Bounds on the inversion barrier of H₃S⁺

H₃S⁺ has three equal bonds from S, spaced evenly about the z axis at the polar angle ∠HSz, one of them in the yz plane. The geometries, and the symmetries whose lowest states are wanted, are (each labelled in its own group):
∠HSz | S–H | state | configuration
58° | 1.37 Å | ¹A′ in Cs | 4a₁² 2e⁴ 5a₁²
80° | 1.35 Å | ¹A′ in Cs | 4a₁² 2e⁴ 5a₁²
90° | 1.35 Å | ¹A₁ in C₂v | 4a₁² 5a₁² 2b₁² 2b₂²

At each geometry Ĥ is the Coulomb Hamiltonian of 8 electrons (10 more are frozen) in 7 orbitals: the highest occupied orbitals of restricted Hartree–Fock in cc-pVTZ, and the virtual combinations that complete the STO-3G space by largest overlap. Its rounded integrals define a finite-basis problem, not the continuum one. Bound the energy differences, in mEh, from k Lanczos steps on each Hartree–Fock (HF) determinant. Bounds are rounded outwards. Widths are taken from the printed bounds; other table entries, intermediate steps and diagnostics use unrounded values.

As exceptions, Ritz differences, bounds on differences and percentages based on them come from bounds that are already rounded. The percentage after “at least” is rounded down.

Count each spectrum from its own HF energy (−398.993 Eh at 58°), so that the first Lanczos element is a₁ = 0. Later diagonal elements are a_k, and off-diagonal ones b_k. β is the second level rounded down, proved by an untimed Cholesky factorization of the whole matrix with its lowest state lifted. Percentages are the largest uncertified weights of excitations.
∠HSz | HF energy | states | second level | β | largest part of b₁² | b₁ | a₂ | b₂
58° | 0 | 260 | 87% 5a₁ → 3e | 464 | 35% 2e² → 3e² | 269.06 | 1486.70 | 513.09
80° | 36.25527 | 260 | 91% 5a₁ → 6a₁ | 337 | 34% 2e² → 3e² | 258.73 | 1554.92 | 494.28
90° | 49.2074 | 152 | 88% 5a₁ → 6a₁ | 571 | 13% 4a₁ 5a₁ → 6a₁ 7a₁ | 255.44 | 1572.59 | 490.09

The lowest Ritz value U is an upper bound, and Temple's U − σ²/(β − U) a lower one. Lehmann's, the best from the same moments, is the lowest level after adding the diagonal element that makes β an eigenvalue. Take k = 2. At 58°, U = 1486.70/2 − √(1486.70²/4 + 269.06²) ≈ −47.20, with the residual σ = 513.09×47.20/√(269.06² + 47.20²) = 88.66, so Temple gives −47.20 − 88.66²/511.20 ≈ −62.6. Lehmann's extra element is 464 + 513.09²/(1486.70 − 464 + 269.06²/464) = 687.3, which gives −60.6. At 90°, U = 1572.59/2 − √(1572.59²/4 + 255.44²) ≈ −40.45, with the residual σ = 490.09×40.45/√(255.44² + 40.45²) = 76.65, so Temple gives −40.45 − 76.65²/611.45 ≈ −50.1. Lehmann's extra element is 571 + 490.09²/(1572.59 − 571 + 255.44²/571) = 786.2, which gives −49.0.

To enclose the difference between 90° and 58° (uncertified, 57.12), start from that of the HF energies, add a bound on the first one's correlation energy, and subtract the opposite bound on the second's. The correlation energies shown use Lehmann's bound:
k | ms | correlation, 58° | correlation, 90° | Ritz difference (no bound) | Temple | Lehmann | width/difference
1 | 0.3 | [−156.1, 0] | [−114.3, 0] | 49.2 | [−65.1, 205.4] | [−65.1, 205.4] | 4.7
2 | 0.4 | [−60.6, −47.1] | [−49.0, −40.4] | 55.9 | [46.2, 71.5] | [47.3, 69.5] | 0.39
3 | 0.5 | [−52.4, −50.7] | [−44.0, −42.9] | 57.01 | [55.7, 59.2] | [55.9, 58.8] | 0.051
4 | 0.6 | [−51.44, −51.14] | [−43.47, −43.26] | 57.09 | [56.79, 57.48] | [56.87, 57.39] | 0.0091
6 | 0.8 | [−51.278, −51.257] | [−43.362, −43.351] | 57.11 | [57.095, 57.150] | [57.102, 57.135] | 0.00058

Against the uncertified −51.269 and −43.356, the printed upper bounds at k = 4 are off by 0.129 and 0.096, which cancel to 0.033 in their difference. In the enclosure they add, along with Lehmann's 0.171 and 0.114, to 0.51 before its own rounding. The first row to prove that 90° lies above 58° is k = 2. Correlation within this space raises the difference by at least 16%.

∠HSz | largest weights (uncertified) | correlation, k = 6 | above 58° | kJ/mol | CCSD(T), kJ/mol
58° | 96% RHF and 1.5% 2e² → 3e² | [−51.278, −51.257] | 0 | 0 | 0
80° | 97% RHF | [−45.126, −45.085] | [42.386, 42.449] | [111.28, 111.45] | 99.3
90° | 97% RHF | [−43.362, −43.351] | [57.102, 57.135] | [149.92, 150.01] | 129.7

No other symmetry of the same spin in this space falls below these bounds. So in this model any path from 58° through the 90° geometry climbs at least 149.92 kJ/mol; other paths are not bounded. The last column, uncertified, correlates the valence electrons in all of cc-pVTZ. It puts 90° 14% below the middle of its interval, an effect of the small space that the bounds do not cover.